Ten spin-polarized electrons on Haldane's sphere at 2l = 15 with Coulomb repulsion in the n = 1 level

N = 10 spin-polarized electrons share the 16 orbitals of one Landau level on a sphere, a finite shell with l = 15/2. That is the value 2l = (3/2) N of the conjugate Laughlin ν = 2/3 state. With n_m the number of pairs of angular momentum 2l − m (m odd), and Haldane's pseudopotentials V_m as coefficients,
H = 0.4965 n₁ + 0.3967 n₃ + 0.3026 n₅ + 0.2624 n₇ + 0.2402 n₉ + 0.2271 n₁₁ + 0.2198 n₁₃ + 0.2169 n₁₅.
These are the rounded values for 1/r (in units of e²/εℓ) in the n = 1 Landau level, with r the chord in magnetic lengths ℓ and radius √(13/2). There is no neutralizing background. Bound the ground-state energy E.

Bounds are rounded outwards (lower ones down, upper ones up), and the certificate's constant down. Gaps come from the printed numbers, and the shares of the excess are rounded to sum to 100%.

The 8 numbers n_m ≥ 0 sum to 45. Spread evenly over the pair states they give 15.605, the mean energy of all 8,008 states. The occupations 1110000111111100 of the L_z orbitals give E ≤ 15.247. An unrestricted determinant (0.2 s) gives E ≤ 15.219. The best vector in 338 occupation states (40 ms) gives E ≤ 15.113. Gaps to the best upper bound are given as shares of the 0.492 gained below that mean.

Minimizing ⟨H⟩ over mean n_m, under conditions that every state obeys, bounds E from below. The rank-k density multipole has the square G_k = 10 + 2 Σ R_k(m) n_m ≥ 0, where the 6j symbol in R_k(m) = 16(−1)^m{15/2 15/2 15−m; 15/2 15/2 k} makes it a polynomial in x = (15 − m)(16 − m)/127.5 − 1: R₁ = x, R₂ = (255 x² + 2 x − 85)/168. The six holes form h_m = n_m − (1/4) w_m ≥ 0 pairs in a channel of w_m states, so n₁ ≥ 29/4, n₃ ≥ 25/4, n₅ ≥ 21/4 and so on.
With G₁ alone, the minimum 13.907 has n₁ = 1.5 and n₅ = 43.5, where R₁ ≈ 0.647, −0.137 and G₁ = 0. Dually, with rounded multipliers, every V_m ≥ 0.3365 + 0.2472 R₁, and Σ R_k n_m ≥ −5, so E ≥ 45·0.3365 − 5·0.2472 ≥ 13.906.
With G₁ and G₂ alone, the minimum 14.832 has n₁ = 663/70, n₅ ≈ 28.28 and n₁₅ = 558/77, where R₂ ≈ 0.137, −0.479, 1.000 and G₁ = G₂ = 0. Dually, again with rounded multipliers, every V_m ≥ 0.3584 + 0.2007 R₁ + 0.0592 R₂, so E ≥ 45·0.3584 − 5·0.2599 ≥ 14.828.
With G₁, …, G₅ alone, the minimum 14.904 has n₁ ≈ 9.85, n₃ ≈ 1.39, n₅ ≈ 23.76 and n₁₁ ≈ 9.99, where R₅ ≈ −0.443, 0.375, −0.195, 0.348 and G₁ = G₂ = G₅ = 0.
With G₁, …, G₆ alone, the minimum 14.971 has n₁ ≈ 10.85, n₃ ≈ 2.33, n₅ ≈ 15.02, n₇ ≈ 4.15, n₉ ≈ 12.05 and n₁₅ ≈ 0.598, where R₆ ≈ −0.309, 0.130, −0.288, 0.317, 0.038, 1.000 and G₁ = G₂ = G₄ = G₅ = G₆ = 0.
Each row gives the bound, and the multipole that its minimum violates most, both from unrounded n_m.
conditions | E ≥ | gap | worst multipole | time
G_k, k ≤ 1 | 13.907 | 245% | G₂ = −31 | <1 ms
G_k, k ≤ 2 | 14.832 | 57% | G₅ = −24 | <1 ms
G_k, k ≤ 3 | 14.832 | 57% | G₅ = −24 | <1 ms
G_k, k ≤ 4 | 14.832 | 57% | G₅ = −24 | <1 ms
G_k, k ≤ 5 | 14.904 | 42% | G₆ = −18 | 1 ms
G_k, k ≤ 6 | 14.971 | 29% | G₁₀ = −4.0 | 1 ms
G_k, k ≤ 8 | 14.971 | 29% | G₁₀ = −4.0 | 2 ms
G_k, k ≤ 10 | 14.981 | 27% | G₁₃ = −1.3 | 2 ms
G_k, k ≤ 12 | 14.981 | 27% | G₁₃ = −1.3 | 3 ms
G_k, k ≤ 15 | 14.985 | 26% | all ≥ 0 | 3 ms
all G_k, holes | 15.015 | 20% | all ≥ 0 | 4 ms
Onsager's choice, subtracting the potential's own multipole expansion, gives 14.238 (gap 178%).

A rounded certificate for the full linear program subtracts
0.10037 G₁ + 0.02915 G₂ + 0.00348 G₅ + 0.00176 G₆ + 0.00183 G₁₀ + 0.00184 G₁₁ + 0.01166 h₃
from H, leaving the constant −1.31143 and pair energies ≥ 0.36279. So E ≥ 45·0.36279 − 1.31143 ≥ 15.014. The best trial state's excess of 0.099 over that sits, by unrounded values, in G₂ (54%), h₃ (23%), G₅ (11%), G₆ (5%), G₁₀ (3%) and G₁₁ (3%), with the other 1% in smaller terms. The unrounded certificate, which isn't printed, proves the stronger 15.015.

For cubic O, O†O + OO† has no three-body part, so it constrains the n_m too. Its positivity for O = a†a†a† (T1: 18 blocks up to 3×3, 40 ms) gives 15.018 (gap 19%). Adding O = a†a†a (T2: 22 blocks up to 8×8, 90 ms) gives 15.074 (gap 7.9%). In all, 15.074 ≤ E ≤ 15.113, with the lower bound from the run with T2, whose own certificate isn't printed.

The mean n_m at each optimum, and the structure factor from all the unrounded n_m (uncertified):
m | x | spread evenly | linear program | + T1, T2 | best trial
1 | 0.65 | 10.88 | 8.88 | 9.42 | 8.85
3 | 0.22 | 9.38 | 6.25 | 6.84 | 8.20
5 | −0.14 | 7.88 | 14.89 | 10.97 | 11.58
7 | −0.44 | 6.38 | 5.43 | 7.58 | 5.82
9 | −0.67 | 4.88 | 3.64 | 5.51 | 4.50
11 | −0.84 | 3.38 | 3.21 | 3.08 | 3.38
13 | −0.95 | 1.88 | 2.31 | 1.34 | 2.12
15 | −1.00 | 0.38 | 0.39 | 0.25 | 0.55
G_k/10 for k = 1, …, 12, linear program: 0, 0, 0.77, 1.15, 0, 0, 0.89, 1.06, 0.57, 0, 0, 0.19.
+ T1, T2: 0.00, 0.10, 1.03, 0.49, 0.24, 0.31, 0.63, 0.77, 0.55, 0.32, 0.24, 0.25.
Best trial: 0.00, 0.18, 0.59, 0.92, 0.30, 0.29, 0.62, 0.78, 0.43, 0.20, 0.16, 0.33.

Adding ⟨H⟩ ≤ 15.113 and extremizing each quantity proves that every ground state has 7.88 ≤ ⟨n₁⟩ ≤ 10.03, 6.25 ≤ ⟨n₃⟩ ≤ 10.16, 2.77 ≤ ⟨G₄⟩ ≤ 12.12 and G₁ ≤ 0.391. As L(L + 1) = 63.75 G₁, its angular momentum is L ≤ 4, out of a possible 30.